A moment bootstrap for the extended Hubbard model on the simple cubic lattice at n = 1/3

Spin-½ electrons move on an infinite three-dimensional lattice. The bond vectors, in the lattice basis, are (1,0,0), (0,1,0), (0,0,1). Each site has six bonds.

  H = Σ_bonds [−t T_ij + V n_i n_j] + Σ_sites U d_i,

with T_ij = Σ_σ (c†_iσ c_jσ + h.c.), n_i = n_i↑ + n_i↓ and d_i = n_i↑ n_i↓. Here t = 1, V = 1 and U = 4. There are n = 1/3 electrons per site, and e is the ground-state energy per site. Which families of operators raise the lower bound on e most?

Bounds on e are rounded outwards (lower ones down, upper ones up), and a tiny safety margin can shift even round values. Gaps and percentages come from the rounded bounds.

For any operators O_a, the matrix ⟨O_a† O_b⟩ is positive semidefinite. The expectation values (moments) of a ground state averaged over the symmetries of H obey this. So the least energy of all symmetric moments that do, and that have the given density, is a lower bound, which a sum of squares certifies. Sites are named by position, so 100 is the site at (1,0,0). The equation of motion
  [c↑(111), H] = −[c↑(011) + c↑(101) + c↑(110) + c↑(112) + c↑(121) + c↑(211)] + 4 n↓(111) c↑(111) + [n(011) + n(101) + n(110) + n(112) + n(121) + n(211)] c↑(111)
suggests which O to try.

Positive density matrices on single bonds, kept throughout, give e ≥ −2.0001. At that optimum the amplitudes g = ⟨c†_i↑ c_j↑⟩ around a site have Σg² = 6 × 0.167² ≈ 0.167, above Pauli's limit ⟨n↑⟩(1 − ⟨n↑⟩) = 0.167 × 0.833 ≈ 0.139. Operators are taken from windows: those of radius 0 to 2, counted in bonds, around the sites 000 001 hold 2, 12 and 38 sites. Taking as O every c_i and c†_i in the largest window gives −1.3562. That optimum has Σg² = 6 × 0.113² ≈ 0.077. The site is empty, spin up, spin down or doubly occupied with probabilities 0.667, 0.1665, 0.1665 and 0, for which Cauchy–Schwarz allows 0.1665(√0.667 + √0)² ≈ 0.111. Adding b_iσ = (2n_i,−σ − 1)c_iσ gives −1.2845. With windows of radius 0, 1 and 2 this bound is −2.0001, −1.3807 and −1.2845.

Upper bounds come from trial states. Uncorrelated sites, filled at random so as to minimize just the on-site terms, have energy 1/3. A Hartree–Fock state with no appreciable local spins and about equal densities on all sites gives e ≤ −0.8418. Separate rods holding 2/3 of the bonds, in matrix-product states of bond dimension 50, give e ≤ −0.6345. A gap is the distance from a lower bound to −0.8418, relative to the energy 1/3 + 0.8418 ≈ 1.1751 gained over the uncorrelated sites.

Each round now tries every remaining family and keeps the best. One-site operators fill the window of radius 2, and the others that of radius 1, which has 15 bonds. Here a pair i, j is a bond; l is two bonds from i; ñ_i = n_i − 1; S is the spin. Adjoints and all spin components are included. The 4-site ρ is the density matrix of the sites 000 001 010 011. A ground state also has ⟨[H, O]⟩ = 0, which is tried for number-conserving O of low degree whose equation needs no new moments. Each entry is the rise of the rounded lower bound, in percent of the distance 0.4427 from −1.2845 to the upper bound, and 0 stands for anything under 0.05.
family | new moments at first | round 1 | round 2 | round 3 | round 4 | round 5
{n_i, n_i², S_i, c†_i c_j} | 125 | 0 | 4.8 | 0 | 0 | 0
{c_i c_i, c_i c_j} | 44 | 0 | 0.3 | 0.6 | 0 | 0
ñ_i c_j | 75 | 28.5 | kept | kept | kept | kept
S_i c_j | 93 | 15.4 | 11.5 | 2.8 | 2.0 | kept
c†_i c_j c_j | 75 | 0 | 2.7 | 1.7 | 0.4 | 0.4
S_i S_j | 24 | 0 | 0 | 0 | 0 | 0
ñ_i ñ_j | 11 | 0 | 0 | 0 | 0 | 0
S_i b_j | 93 | 11.7 | 7.5 | 1.4 | 1.1 | 0.1
ñ_i b_j | 75 | 28.2 | 2.5 | 2.8 | kept | kept
ñ_i c_l | 178 | 0.6 | 16.7 | kept | kept | kept
S_i S_l | 76 | 0 | 0 | 0 | 0 | 0
4-site ρ | 162 | 9.3 | 10.3 | 0.7 | 0.4 | 0.3
⟨[H, O]⟩ = 0 | 0 | no equations | no equations | no equations | no equations | no equations
Once ñ_i c_j is in, the gain from ñ_i c_l grows from 0.6% to 16.7%. Once ñ_i c_j is in, the gain from {n_i, n_i², S_i, c†_i c_j} grows from 0% to 4.8%. Most of what ñ_i b_j offered in round 1 is also supplied by ñ_i c_j. Most of what 4-site ρ offered in round 2 is also supplied by ñ_i c_l.

In the ladder each row adds to those above it. The last columns are some uncertified means at one optimum. Sums and limits use their unrounded values.
added | moments | largest matrix | seconds for this solve alone | lower bound | gap | d_i | T_ij | n_i n_j | S_i·S_j | Σg² | its Cauchy–Schwarz limit
bonds only | 10 | 4 | <0.1 | −2.0001 | 99% | 0.000 | 0.667 | 0.000 | 0.000 | 0.167 | 0.111
c_i | 24 | 38 | <0.1 | −1.3562 | 44% | 0.000 | 0.452 | 0.000 | 0.000 | 0.077 | 0.111
b_i | 52 | 76 | 0.2 | −1.2845 | 38% | 0.001 | 0.431 | 0.001 | −0.001 | 0.070 | 0.120
ñ_i c_j | 127 | 106 | 0.6 | −1.1585 | 27% | 0.007 | 0.422 | 0.027 | −0.012 | 0.067 | 0.131
ñ_i c_l | 343 | 166 | 3 | −1.0846 | 21% | 0.009 | 0.426 | 0.054 | −0.026 | 0.068 | 0.132
ñ_i b_j | 486 | 196 | 6 | −1.0723 | 20% | 0.010 | 0.425 | 0.054 | −0.024 | 0.068 | 0.133
S_i c_j | 681 | 226 | 9 | −1.0634 | 19% | 0.013 | 0.431 | 0.059 | −0.016 | 0.070 | 0.135
c†_i c_j c_j | 883 | 256 | 14 | −1.0616 | 19% | 0.013 | 0.431 | 0.059 | −0.016 | 0.070 | 0.135
all the others at once | 1607 | 286 | 30 | −1.0572 | 18% | 0.014 | 0.433 | 0.062 | −0.016 | 0.070 | 0.136

From the bound −1.0616 after round 5, leaving out c_i costs 0.1914; ñ_i c_l costs 0.0327; ñ_i c_j costs 0.0261; b_i costs 0.0115; S_i c_j costs 0.0091; ñ_i b_j costs 0.0058; c†_i c_j c_j costs 0.0018.

The gap 0.2154 of the best bound splits among the terms of H by the difference of their uncertified means:
term | coefficient per site | mean in the bound | in the best trial state | part of the gap
d_i | 4 | 0.014 | 0.028 | 0.056
T_ij | −3 | 0.433 | 0.408 | 0.075
n_i n_j | 3 | 0.062 | 0.090 | 0.084

Result: −1.0572 ≤ e ≤ −0.8418, a gap of 18%.